How low can the energy of H₂Se go?

36 nonrelativistic electrons move in the continuum among 3 fixed point nuclei: one of charge 34 and two of charge 1. All Coulomb terms are included. E is the infimum of the ground-state energy, in hartrees, over all positions of the nuclei. Bound it by hand.

Final and intermediate bounds are rounded outwards (lower ones down, upper ones up) unless marked ≈, with the constant K rounded down. Gaps come from the printed bounds.

1. The united atom. Drop every repulsion, and give a nucleus of charge Z the share Z/36 of the kinetic energy. The Hamiltonian becomes an average of bare atoms of charge 36, whose shells fill as 2, 8, 18, 8:
E ≥ −648·(2 + 8/4 + 18/9 + 8/16) = −4212.

2. The nearest nucleus. The potential is linear in each nuclear charge, so at worst each is 0 or 34. By Baxter's inequality the whole potential energy is at least −Σ 69/dᵢ, where dᵢ is electron i's distance from the nearest nucleus. The kinetic energy at density ρ is at least K∫ρ^(5/3) (Lieb–Thirring), with K = 2.23 (Frank, Hundertmark, Jex and Nam), and Kρ^(5/3) − Wρ ≥ −cW₊^(5/2) with c = 0.4(0.6/K)^(3/2). Here c ≤ 0.0559. For W = 69/d − 69/0.15, ∫W₊^(5/2) ≤ 3·(5π²/4)·69^(5/2)·√0.15 ≤ 566900, so
E ≥ −0.0559·566900 − 36·69/0.15 ≥ −48250.

3. Teller's theorem. By Lieb and Oxford, Σ 1/rᵢⱼ averages at least the Hartree energy D less 1.68∫ρ^(4/3). Since 1.68ρ^(4/3) ≤ 0.12ρ^(5/3) + 0.84²ρ/0.12, that costs 0.84²·36/0.12 ≤ 211.7 and leaves K = 2.11, with c ≤ 0.0607. What remains is a Thomas–Fermi functional, in which atoms never bind, so each nucleus can be treated alone. The tangent to D at a cloud that screens Z/r to W = Z/(r(1 + ar)²) costs 0.4Z²a, and ∫W^(5/2) = (35π²/32)Z^(5/2)/√a.
Se, with a = 2.8: 0.4·34²·2.8 + 0.0607·(35π²/32)·34^(5/2)/√2.8 ≤ 3935
H, with a = 0.88: 0.4·1²·0.88 + 0.0607·(35π²/32)·1^(5/2)/√0.88 ≤ 1.051
So E ≥ −3935 − 2·1.051 − 211.7 ≥ −4149.

4. Separate atoms as the trial state. For this bound, take the filling 1s² 2p⁶ 2s² 3d¹⁰ 3s² 3p⁶ 4f⁶, which needn't be the atom's own. Average over determinants and drop exchange. By Newton's theorem each pair repels by at most ⟨1/r⟩ of its later member, so each subshell sees a point charge Z* and can be hydrogenic. Within a nodeless one there is a further factor 1 − C(4n, 2n)/16ⁿ, at most 5/8 for 1s, 0.73 for 2p, 0.78 for 3d and 0.81 for 4f. Some combination of hydrogenic 2p and 3p is orthogonal to the 2p already chosen, and serves as 3p with energy at most −Z*²/18; likewise for 2s and 3s.
Se 1s²: Z* = 34 − 5/16 = 33.6875, energy −2·33.6875²/2 ≤ −1134
Se 2p⁶: Z* = 34 − 2 − 2.5·0.73 = 30.175, energy −6·30.175²/8 ≤ −682
Se 2s²: Z* = 34 − 8 − 0.5 = 25.5, energy −2·25.5²/8 ≤ −162
Se 3d¹⁰: Z* = 34 − 10 − 4.5·0.78 = 20.49, energy −10·20.49²/18 ≤ −233
Se 3s²: Z* = 34 − 20 − 0.5 = 13.5, energy −2·13.5²/18 ≤ −20
Se 3p⁶: Z* = 34 − 22 − 2.5 = 9.5, energy −6·9.5²/18 ≤ −30
Se 4f⁶: Z* = 34 − 28 − 2.5·0.81 = 3.975, energy −6·3.975²/32 ≤ −2.9
A hydrogen atom has −1/2.
Adding the atoms, E ≤ −2263.9 − 2·1/2 ≤ −2264.

Result: −4149 ≤ E ≤ −2264. Relative to the trial state's total binding, 2264, the gaps are 86.0% (united atom), 2031% (Baxter and Lieb–Thirring) and 83.3% (Teller). Step 1 isn't extensive: for 6 copies of H₂Se the united atom gives −23328·(2 + 8/4 + 18/9 + 32/16 + 50/25 + 72/36 + 34/49) ≈ −296100, below step 2's −289500.